The spin of six strongly repelling electrons on a seven-site cluster with 11 bonds

The seven sites have one orbital each, and the 11 bonds are 1–2–3–4–5, 6–7, 1–5, 1–6, 1–7, 3–7, 4–6 and 4–7. The Hamiltonian is H = −t Σ hᵢⱼ + U Σ nᵢ↑nᵢ↓, where hᵢⱼ = Σσ (c†ᵢσ cⱼσ + h.c.) hops along a bond. Here t = 1, so energies are in units of t.

This finite Hubbard model holds six electrons, and E(S) is its lowest energy with total spin S. Which spin does the ground state have at large U, and from which U on can that be proved?

Each U that suffices for the proof is rounded up, as are bounds marked ≤. Ratios come from the printed numbers.

The one-electron levels are −3.33219, −0.77366, −0.70988, −0.27958, 0.89729, 1.87651 and 2.32151. The fully polarized state fills the lowest six, for an energy of −2.3215 at any U. There is one hole, and the product of the matrix elements −t is negative around the loop through sites 1, 6 and 7, so Nagaoka's sign condition fails. Let T be the hopping, P project on states with no doubly occupied site, and Q = 1 − P. At U = ∞ only PTP is left.

S | multiplets in P | in Q | lowest of T | lowest of PTP
0 | 35 | 455 | −9.6315 | −2.96504
1 | 63 | 525 | −9.2012 | −2.95219
2 | 35 | 105 | −7.5302 | −2.82449
3 | 7 | 0 | −2.3215 | −2.32151

The singlet wins at U = ∞, and since that state feels no repulsion, its energy E* ≈ −2.96504 is an upper bound at every U. For another spin, let γ be the height of PTP above E*, and κ the depth of T below E*, so that Q(H − E*)Q ≥ U − κ. With B = QTP, the Schur complement shows that this spin lies above E* once U > κ + ‖B(PTP − E*)⁻¹B†‖, and more crudely once U > κ + ‖B‖²/γ. For S = 1 the crude value is about 6.2362 + 21.555/0.01285. Keeping all of QHQ gives the exact U at which the spin passes E*. Each value is rounded up and verified (0.2 s in all), and covers every larger U. S = 3 has no states in Q, and stays above E*.

S | κ | γ | ‖B‖² | U that suffices: crude | with the resolvent | with all of QHQ
1 | 6.2362 | 0.01285 | 21.555 | 1684 | 1343 | 1335
2 | 4.5652 | 0.14055 | 14.724 | 110 | 102 | 96.1

So the ground state is a singlet for every U ≥ 1335. The crude test asks for 1.26 times that, and the resolvent for 1.01 times. The singlet's own energy is lower at finite U, and an upper bound found at one U holds for all smaller U. Using it in place of E* extends the proof a step at a time.

from U | E(0) ≤ | first other spin to reach it | proved down to U
1335 | −2.9780 | 1 | 665
665 | −2.9911 | 1 | 442
442 | −3.0042 | 1 | 331
331 | −3.0174 | 1 | 264
264 | −3.0306 | 1 | 220
220 | −3.0438 | 1 | 188
188 | −3.0572 | 1 | 164
164 | −3.0707 | 1 | 146

Together these prove S = 0 for all U ≥ 146, where we stop. Uncertified values of E(S) − E*, for the spins that depend on U, are:

U | S = 0 | S = 1 | S = 2
10 | −1.601 | −1.594 | −1.117
20 | −0.847 | −0.838 | −0.518
50 | −0.345 | −0.332 | −0.128
100 | −0.173 | −0.159 | 0.005
200 | −0.087 | −0.073 | 0.073
500 | −0.035 | −0.021 | 0.113
1000 | −0.017 | −0.004 | 0.127

Other electron numbers N < 7 go the same way.

N | E* | other S | κ | γ | ‖B‖² | U with the resolvent | with all of QHQ
2 | −5.4780 (S = 0) | 1 | −1.3722 | 1.3722 | 0.00 | 0 | 0
3 | −5.7511 (S = 1/2) | 3/2 | −0.9354 | 0.9354 | 0.00 | 0 | 0
4 | −5.5687 (S = 1) | 0 | 2.6430 | 0.2000 | 20.94 | 62 | 55.8
4 | the same | 2 | −0.4734 | 0.4734 | 0.00 | 0 | 0
5 | −4.8089 (S = 3/2) | 1/2 | 4.1127 | 0.1204 | 21.62 | 129 | 123
5 | the same | 5/2 | −0.6109 | 0.6109 | 0.00 | 0 | 0